Two coupled potential curves

(a) A particle on the line with two internal states has H = −d²/dx² + [[V₁, C], [C, V₂]] (ħ²/2m = 1), with V₁ = 4x², V₂ = 4x² − 4x + 2 and C = 3. Enclose its lowest energy E₀.
(b) As in (a), with V₂ = 4x² − 6x + 2.

Bounds are rounded outwards (lower ones down, upper ones up). Gaps and percentages come from the rounded numbers as printed.

(a) Each channel obeys −d²/dx² ≥ W′ − W² with a W of its own. So with Uᵢ = Vᵢ + Wᵢ′ − Wᵢ², H ≥ E if U₁ > E and (U₁ − E)(U₂ − E) ≥ C² everywhere.

The uncoupled oscillators' W₁ = 2x and W₂ = 2x − 1 give the constants 2 and 3, so E₀ ≥ 5/2 − √((1/2)² + 9) = 5/2 − √37/2 > −0.5414.

Take W₁ = W₂ = 9x/5 − 9/25, and E = −13/25. Then
  U₁ − E = 19x²/25 + 162x/125 + 1369/625 = (19/25)(x + 81/95)² + 778/475
  U₂ − E = 19x²/25 − 338x/125 + 2619/625
  (U₁ − E)(U₂ − E) − C² = 361x⁴/625 − 3344x³/3125 + 21016x²/15625 − 38444x/78125 + 69786/390625 = (x − 1/5)²[(361/625)(x − 69/95)² + 33254/49375] + (16/1975)(x − 83/20)²
so E₀ ≥ −13/25 = −0.52.

Take W₁ = 23x/12 − 1/4 and W₂ = 23x/12 − 7/12, and E = −7/16. Then
  U₁ − E = 47x²/144 + 23x/24 + 55/24 = (47/144)(x + 69/47)² + 3583/2256
  U₂ − E = 47x²/144 − 127x/72 + 289/72
  (U₁ − E)(U₂ − E) − C² = 2209x⁴/20736 − 1363x³/5184 + 953x²/2592 − 169x/864 + 343/1728 = (2209/20736)x²(x − 58/47)² + (355/1728)(x − 169/355)² + 863/5680
so E₀ ≥ −7/16 = −0.4375.

Upper bound. Put exp(−a(x − bᵢ)²/2) in channel i, with overlap exp(−a(b₁ − b₂)²/4). For a = 2, b₁ = 1/8 and b₂ = 1/3, the channels' energies are 1 + 1 + 1/16 = 33/16 and 1 + 1 + 10/9 = 28/9, and their coupling is 3e^(−25/1152). So E₀ ≤ 745/288 − √((151/288)² + 9e^(−25/576)) < −0.3952.

So −0.4375 ≤ E₀ ≤ −0.3952, a gap of 2.2% of the height above the lower adiabatic curve's minimum (1.90). Numerically (uncertified) E₀ ≈ −0.39636. On the same scale the lower bounds −0.5414, −0.5200 and −0.4375 miss it by 7.6%, 6.5% and 2.2%, and the upper by 0.061%.

(b) The uncoupled oscillators' W₁ = 2x and W₂ = 2x − 3/2 give the constants 2 and 7/4, so E₀ ≥ 15/8 − √((1/8)² + 9) = 15/8 − √577/8 > −1.1277.

Take W₁ = W₂ = 13x/8 − 5/8, and E = −1. Then
  U₁ − E = 87x²/64 + 65x/32 + 143/64 = (87/64)(x + 65/87)² + 1027/696
  U₂ − E = 87x²/64 − 127x/32 + 271/64
  (U₁ − E)(U₂ − E) − C² = 7569x⁴/4096 − 2697x³/1024 + 1499x²/2048 − 273x/1024 + 1889/4096 = (x − 1)²[(7569/4096)(x + 25/87)² + 35/2304] + (121/144)(x − 13/22)²
so E₀ ≥ −1.

Take W₁ = 11x/6 − 5/12 and W₂ = 11x/6 − 1, and E = −5/6. Then
  U₁ − E = 23x²/36 + 55x/36 + 359/144 = (23/36)(x + 55/46)² + 109/69
  U₂ − E = 23x²/36 − 7x/3 + 11/3
  (U₁ − E)(U₂ − E) − C² = 529x⁴/1296 − 667x³/1296 + 1921x²/5184 − 31x/144 + 61/432 = (529/1296)x²(x − 29/46)² + (5/24)(x − 31/60)² + 493/5760
so E₀ ≥ −5/6 > −0.8334.

For a = 15/8, b₁ = 7/32 and b₂ = 9/16, the channels' energies are 15/16 + 16/15 + 49/256 = 8431/3840 and 15/16 + 16/15 − 7/64 = 1819/960, and their coupling is 3e^(−1815/32768). So E₀ ≤ 15707/7680 − √((77/512)² + 9e^(−1815/16384)) < −0.7971.

So −0.8334 ≤ E₀ ≤ −0.7971, a gap of 2.1% of the height above the lower adiabatic curve's minimum (1.77). Numerically (uncertified) E₀ ≈ −0.79857. On the same scale the lower bounds −1.1277, −1.0000 and −0.8334 miss it by 19%, 11% and 2.0%, and the upper by 0.083%.